Anisotropic three-photon Rabi model with a Stark term and a Kerr term: sixth level of a sector

A doublet (σz = ±1, σ₊ = σ₋† = |↑⟩⟨↓|) couples to an untruncated oscillator a. In units of a's quantum,
H = a†a + 0.25σz + 0.25σz a†a + 0.02a†²a² + 0.05(a³σ₊ + a†³σ₋) + 0.15(a†³σ₊ + a³σ₋).
Enclose the sixth-lowest eigenvalue E among the states that H connects to |0,↓⟩ (no quanta).

Bounds are rounded outwards (lower ones down, upper ones up). Gaps come from the printed numbers.

a³σ₊ annihilates |0,↓⟩, and a†³σ₊ and a†³σ₋ alternately generate |0,↓⟩, |3,↑⟩, |6,↓⟩, |9,↑⟩, |12,↓⟩, …. In this chain d(n) = ⟨n|H|n⟩ and β(n) = ⟨n−1|H|n⟩², counting sites from 0.
|6j,↓⟩: d(2j) = 6j − 0.25 − 0.25(6j) + 0.02(6j)(6j−1) = 0.72j² + 4.38j − 0.25, β(2j) = 0.0025(6j)(6j−1)(6j−2).
|6j+3,↑⟩: d(2j+1) = (6j+3) + 0.25 + 0.25(6j+3) + 0.02(6j+3)(6j+2) = 0.72j² + 8.1j + 4.12, β(2j+1) = 0.0225(6j+3)(6j+2)(6j+1).
Thus d = −0.25, 4.12, 4.85, 12.94, 11.39, 23.2, 19.37, 34.9, … and β = 0, 0.135, 0.3, 11.34, 3.3, 61.425, 12.24, 179.55, ….

For any weight q > 0, a link can lower the energy by at most qψ(n)² + (β/q)ψ(n−1)², by a completed square. So H ≥ diag R, with R(n) = d(n) − q(n) − β(n+1)/q(n+1) and q(0) = 0. For the tail, q(2j) = 0.005(6j)(6j−1) and q(2j+1) = 0.02(6j+3)(6j+2) give
R(2j) = 0.72j² + 4.38j − 0.25 − 0.005(6j)(6j−1) − 1.125(6j+1) = 0.54j² − 2.34j − 1.375,
R(2j+1) = 0.72j² + 8.1j + 4.12 − 0.02(6j+3)(6j+2) − 0.5(6j+4) = 4.5j + 2.
Beyond site 19, R(n) ≥ R(20) = 29.225 ≥ x = 14.288, so there the pivots of H − x, eliminated inwards by p(n) = d(n) − x − β(n+1)/p(n+1), are at least q(n). From q(20) = 17.7, rounding down:
p(19): 121.052 − 513.3/17.7 → 92.052
p(18): 83.202 − 3950.1/92.052 → 40.29
p(17): 100.712 − 372.06/40.29 → 91.477
p(16): 66.582 − 2811.375/91.477 → 35.848
p(15): 81.812 − 259.44/35.848 → 74.574
p(14): 51.402 − 1915.65/74.574 → 25.714
p(13): 64.352 − 172.2/25.714 → 57.655
p(12): 37.662 − 1233.765/57.655 → 16.262
p(11): 48.332 − 107.1/16.262 → 41.746
p(10): 25.362 − 736.56/41.746 → 7.718
p(9): 33.752 − 60.9/7.718 → 25.861
p(8): 14.502 − 394.875/25.861 → −0.768
p(7): 20.612 + 30.36/0.768 → 60.143
p(6): 5.082 − 179.55/60.143 → 2.096
p(5): 8.912 − 12.24/2.096 → 3.072
p(4): −2.898 − 61.425/3.072 → −22.894
p(3): −1.348 + 3.3/22.894 → −1.204
p(2): −9.438 + 11.34/1.204 → −0.02
p(1): −10.168 + 0.3/0.02 → 4.832
p(0): −14.538 − 0.135/4.832 → −14.566
With five negative pivots, Sylvester's law of inertia allows at most five levels below x, so E ≥ 14.288.

Cutting the chain after site 19 can only raise each level (Ritz). At x = 14.29, rounding up:
p(19): 121.05 → 121.05
p(18): 83.2 − 3950.1/121.05 → 50.569
p(17): 100.71 − 372.06/50.569 → 93.353
p(16): 66.58 − 2811.375/93.353 → 36.465
p(15): 81.81 − 259.44/36.465 → 74.696
p(14): 51.4 − 1915.65/74.696 → 25.755
p(13): 64.35 − 172.2/25.755 → 57.664
p(12): 37.66 − 1233.765/57.664 → 16.265
p(11): 48.33 − 107.1/16.265 → 41.746
p(10): 25.36 − 736.56/41.746 → 7.717
p(9): 33.75 − 60.9/7.717 → 25.859
p(8): 14.5 − 394.875/25.859 → −0.77
p(7): 20.61 + 30.36/0.77 → 60.039
p(6): 5.08 − 179.55/60.039 → 2.09
p(5): 8.91 − 12.24/2.09 → 3.054
p(4): −2.9 − 61.425/3.054 → −23.012
p(3): −1.35 + 3.3/23.012 → −1.206
p(2): −9.44 + 11.34/1.206 → −0.037
p(1): −10.17 + 0.3/0.037 → −2.061
p(0): −14.54 + 0.135/2.061 → −14.474
Six are negative, so E < 14.29.

Likewise, with more digits and enough sites to converge, for levels 1 to 7:
level | uncoupled | lower | upper
1 | −0.25 | −0.2812 | −0.2811
2 | 4.12 | 3.2574 | 3.2575
3 | 4.85 | 4.4268 | 4.4269
4 | 11.39 | 6.7945 | 6.7946
5 | 12.94 | 10.3867 | 10.3868
6 | 19.37 | 14.2889 | 14.2890
7 | 23.2 | 14.7339 | 14.7340
Levels 6 and 7 stay at least 0.444 apart.

Levels 5 to 7 have the mean spacing D ≈ 2.17. Each row is a separate certificate, whose pivots keep more digits than the worked ones.
last site kept | lower (pivots) | upper (chain cut there) | gap/D | time
5 | −3.6 (tail) | 27.2 | 14 | 5 ms
7 | −2.1 (tail) | 14.6 | 7.7 | 5 ms
11 | 4.0 (tail) | 14.4 | 4.8 | 5 ms
15 | 14.273 | 14.292 | 0.0088 | 9 ms
19 | 14.288928 | 14.288989 | 2.8e-5 | 5 ms
23 | 14.288976846 | 14.288976944 | 4.5e-8 | 8 ms
(tail): set by the least R further out.

The uncertified eigenvector's largest weights are 48.6% on |9,↑⟩, 14.2% on |24,↓⟩ and 8.6% on |30,↓⟩, with ⟨a†a⟩ ≈ 16.4 and ⟨σz⟩ ≈ 0.270.